Temple's bound by hand for the lowest S level of charges −1, −2, +5 with masses 4, 1, ∞

Particles 1, 2 and 3 have charges −1, −2, +5 and masses 4, 1, ∞, and move in continuous space. With ħ = 1,
H = p₁²/8 + p₂²/2 − 5/r₁ − 10/r₂ + 2/r₁₂,
where r₁ and r₂ are measured from particle 3.
The S sector has L = 0 and even parity. Its continuum starts at E∞ = −50, the 1s energy of the pair (1, 3). The pair (2, 3) has the same energy. Enclose its lowest level E₁ with a single exponential, relative to the binding energy B = E∞ − E₁.

Bounds are rounded outwards (lower ones down, upper ones up). Gaps and the final percentages come from the printed numbers.

The next level. Removing the positive term 2/r₁₂ lowers the first levels to −100 (1s1s) and −62.5 (1s2s), so, rounding down, E₂ ≥ −62.5. With no level in between, (H − E₁)(H + 62.5) ≥ 0, which is Temple's E₁ ≥ ⟨H⟩ − σ²/(−62.5 − ⟨H⟩) for a state with ⟨H⟩ < −62.5 and variance σ².

An uncorrelated function. Take φ = exp(−19.5r₁ − 9.5r₂), with θᵢ the angle at particle i:
Hφ/φ = −92.65625 − 0.125/r₁ − 0.5/r₂ + 2/r₁₂.
Here ⟨1/r₁⟩ = 19.5, ⟨1/r₂⟩ = 9.5 and ⟨1/r₁₂⟩ ≈ 7.795, so ⟨H⟩ ≈ −92.6563 − 2.4375 − 4.7500 + 15.5900 = −84.2538, which rounds up to −84.253. Also ⟨1/r₁₂²⟩ ≈ 106.2, ⟨1/r₁²⟩ = 760.5, ⟨1/(r₁r₁₂)⟩ ≈ 165.4, ⟨1/r₂²⟩ = 180.5 and ⟨1/(r₂r₁₂)⟩ ≈ 101.5. The covariances of 1/r₁, 1/r₂ and 1/r₁₂ are
[380, 0, 13.4; 0, 90.3, 27.4; 13.4, 27.4, 45.4].
Weighted by the coefficients in Hφ/φ, the diagonal gives 5.9 + 22.6 + 181.6 and the cross terms −61.5, so σ² ≈ 148.6. Subtracting 148.6/21.753 gives −91.09 ≤ E₁ ≤ −84.253.

A correlated function. Take φ = exp(−20r₁ − 10r₂ + 1.2r₁₂):
Hφ/φ = −100.9 + 0.5/r₁₂ + 6 cos θ₁ + 12 cos θ₂.
Here ⟨1/r₁₂⟩ ≈ 7.202, ⟨cos θ₁⟩ ≈ 0.4201 and ⟨cos θ₂⟩ ≈ 0.8402, so ⟨H⟩ ≈ −100.9000 + 3.6010 + 2.5206 + 10.0824 = −84.696. The covariances of 1/r₁₂, cos θ₁ and cos θ₂ are
[37.79, −0.3520, −0.7040; −0.3520, 0.2748, −0.03520; −0.7040, −0.03520, 0.07918].
Weighted by the coefficients in Hφ/φ, the diagonal gives 9.4 + 9.9 + 11.4 and the cross terms −15.6, so σ² ≈ 15.1. Subtracting 15.1/22.196 gives −85.377 ≤ E₁ ≤ −84.696.

For scale, a separate calculation with 91 Hylleraas terms gives −84.81060 ≤ E₁ ≤ −84.81045, whose upper end gives B ≈ 34.8. These are several choices of exp(−αr₁ − βr₂ + γr₁₂), some tuned on a coarse grid:
choice | α, β, γ | E₁ ≤ | σ² | E₁ ≥ | gap/B
hydrogenic | 20, 10, 0 | −83.703 | 197.8 | −93.04 | 0.27
tuned for ⟨H⟩ at γ = 0 | 19.5, 8.5, 0 | −84.501 | 173 | −92.37 | 0.23
tuned for Temple at γ = 0 | 19.5, 9.5, 0 | −84.253 | 148.6 | −91.09 | 0.20
tuned for ⟨H⟩ | 19.5, 9.5, 0.9 | −84.7508 | 29.25 | −86.066 | 0.038
tuned for Temple | 20, 10, 1.2 | −84.696 | 15.1 | −85.377 | 0.020
exact cusps | 20, 10, 1.6 | −84.624 | 28.04 | −85.892 | 0.036

One more term, ψ = (1 + t f) exp(−20r₁ − 10r₂ + 1.2r₁₂), with t chosen for the lower bound:
f | t | E₁ ≤ | σ² | E₁ ≥ | gap/B
r₁₂² | −0.59 | −84.638 | 14.73 | −85.304 | 0.019
r₁r₂ cos θ₃ | 2.8 | −84.740 | 8.43 | −85.120 | 0.011
(r₁ − r₂)² | 0.28 | −84.710 | 14.4144 | −85.360 | 0.019
r₂² | 0.98 | −84.7134 | 13.66 | −85.329 | 0.018
The table leaves out f = r₁₂, r₁r₂, r₁, r₂ and (r₁₂ − r₂), each of which removes under 3% of the lower bound's error. For f = r₁r₂ cos θ₃, in Lehmann's form, E₁ ≥ −62.5 + ‖(H + 62.5)ψ‖²/⟨ψ|H + 62.5|ψ⟩ ≈ −62.5 − (507.78 − 4.0399t + 0.57035t²)/(22.196 + 2.4840e-4t − 0.0064761t²), which at t = 2.8 is at least −85.120.

Measured from −84.81045, that function's upper bound is 0.20% of B higher and its lower bound 0.89% lower, against 44% without repulsion.